Local energies for two electrons on a graph of six sites and eight bonds

The bonds ⟨ij⟩ are 1–2, 1–3, 2–4, 3–4, 3–5, 3–6, 4–5, 4–6. An up and a down electron hop with amplitude −t, and have energy U on the same site and V on bonded sites. Enclose the lowest eigenvalue E₀ for
  (a) t = 3; U = 2; V = −4
  (b) t = 3; U = 2; V = 3

Bounds are rounded outwards (lower ones down, upper ones up). Percentages come from the rounded numbers as printed.

(a) Let ψ depend on the particles' sites, in the order named. No off-diagonal element is positive, so by Perron–Frobenius some ground state is nonnegative and has every symmetry. Up to the site permutations (5 6) and (1 2)(3 4), and exchanging the electrons, the amplitudes (with their weights) are ψ₁ on [1,1] (2), ψ₂ on [1,2] (2), ψ₃ on [1,3] (4), ψ₄ on [1,4] (4), ψ₅ on [1,5] (8), ψ₆ on [3,3] (2), ψ₇ on [3,4] (2), ψ₈ on [3,5] (8), ψ₉ on [5,5] (2), ψ₁₀ on [5,6] (2). The weight w counts the configurations that share an amplitude. H is symmetric for the squared norm Σ wψ², and ⟨H⟩ = Σ wψ(Hψ)/Σ wψ². On the amplitudes, H acts as
  (Hψ)₁ = 2ψ₁ − 6ψ₂ − 6ψ₃
  (Hψ)₂ = −6ψ₁ − 4ψ₂ − 6ψ₄
  (Hψ)₃ = −3ψ₁ − 4ψ₃ − 6ψ₄ − 6ψ₅ − 3ψ₆
  (Hψ)₄ = −3ψ₂ − 6ψ₃ − 6ψ₅ − 3ψ₇
  (Hψ)₅ = −3ψ₃ − 3ψ₄ − 3ψ₅ − 3ψ₈
  (Hψ)₆ = −6ψ₃ + 2ψ₆ − 6ψ₇ − 12ψ₈
  (Hψ)₇ = −6ψ₄ − 6ψ₆ − 4ψ₇ − 12ψ₈
  (Hψ)₈ = −3ψ₅ − 3ψ₆ − 3ψ₇ − 7ψ₈ − 3ψ₉ − 3ψ₁₀
  (Hψ)₉ = −12ψ₈ + 2ψ₉
  (Hψ)₁₀ = −12ψ₈
The row sums are −10, −16, −22, −18, −12, −22, −28, −22, −10, −12, so E₀ ≥ −28 (Gershgorin).

For any positive ψ, the lowest level is a weighted average of the entry-by-entry ratios Hψ/ψ, as the overlap of ψ with that nonnegative ground state shows. So the least ratio is a lower bound (Barta), while ⟨H⟩ is an upper bound. ψ = (2, 2, 3, 3, 2, 5, 6, 4, 3, 3) gives Hψ = (−26, −38, −63, −54, −36, −92, −120, −85, −42, −48), with ratios −13, −19, −21, −18, −18, −18.4, −20, −21.25, −14, −16. The least gives E₀ ≥ −85/4 = −21.25, and ⟨H⟩ = (−104 − 152 − 756 − 648 − 576 − 920 − 1440 − 2720 − 252 − 288)/(8 + 8 + 36 + 36 + 32 + 50 + 72 + 128 + 18 + 18) = −3928/203 ≤ −19.3497.

ψ = (5, 6, 10, 9, 6, 16, 20, 14, 8, 9) gives Hψ = (−86, −108, −193, −174, −117, −316, −398, −275, −152, −168), with ratios of about −17.2, −18, −19.3, −19.33, −19.5, −19.75, −19.9, −19.64, −19, −18.67. The least gives E₀ ≥ −199/10 = −19.9, and ⟨H⟩ = (−860 − 1296 − 7720 − 6264 − 5616 − 10112 − 15920 − 30800 − 2432 − 3024)/(50 + 72 + 400 + 324 + 288 + 512 + 800 + 1568 + 128 + 162) ≤ −19.5269.

Hence −19.9 ≤ E₀ ≤ −19.5269, a gap of 2.4% of the trial energy's depth below the best unsymmetrized configuration (at −4). Numerically (uncertified) E₀ ≈ −19.5431, so the lower bound has 96% of the slack.

(b) Now
  (Hψ)₁ = 2ψ₁ − 6ψ₂ − 6ψ₃
  (Hψ)₂ = −6ψ₁ + 3ψ₂ − 6ψ₄
  (Hψ)₃ = −3ψ₁ + 3ψ₃ − 6ψ₄ − 6ψ₅ − 3ψ₆
  (Hψ)₄ = −3ψ₂ − 6ψ₃ − 6ψ₅ − 3ψ₇
  (Hψ)₅ = −3ψ₃ − 3ψ₄ − 3ψ₅ − 3ψ₈
  (Hψ)₆ = −6ψ₃ + 2ψ₆ − 6ψ₇ − 12ψ₈
  (Hψ)₇ = −6ψ₄ − 6ψ₆ + 3ψ₇ − 12ψ₈
  (Hψ)₈ = −3ψ₅ − 3ψ₆ − 3ψ₇ − 3ψ₉ − 3ψ₁₀
  (Hψ)₉ = −12ψ₈ + 2ψ₉
  (Hψ)₁₀ = −12ψ₈
The row sums are −10, −9, −15, −18, −12, −22, −21, −15, −10, −12, so E₀ ≥ −22.

ψ = (3, 3, 4, 5, 3, 6, 6, 4, 3, 3) gives Hψ = (−36, −39, −63, −69, −48, −96, −96, −63, −42, −48), with ratios −12, −13, −15.75, −13.8, −16, −16, −16, −15.75, −14, −16. The least gives E₀ ≥ −16, and ⟨H⟩ = (−216 − 234 − 1008 − 1380 − 1152 − 1152 − 1152 − 2016 − 252 − 288)/(18 + 18 + 64 + 100 + 72 + 72 + 72 + 128 + 18 + 18) = −885/58 ≤ −15.2586.

ψ = (5, 5, 9, 10, 7, 15, 15, 10, 7, 8) gives Hψ = (−74, −75, −135, −156, −108, −234, −225, −156, −106, −120), with ratios of about −14.8, −15, −15, −15.6, −15.43, −15.6, −15, −15.6, −15.14, −15. The least gives E₀ ≥ −78/5 = −15.6, and ⟨H⟩ = (−740 − 750 − 4860 − 6240 − 6048 − 7020 − 6750 − 12480 − 1484 − 1920)/(50 + 50 + 324 + 400 + 392 + 450 + 450 + 800 + 98 + 128) ≤ −15.3698.

Hence −15.6 ≤ E₀ ≤ −15.3698, a gap of 1.5% of the trial energy's depth below the best unsymmetrized configuration (at 0). Numerically E₀ ≈ −15.3734, so the lower bound has 98% of the slack.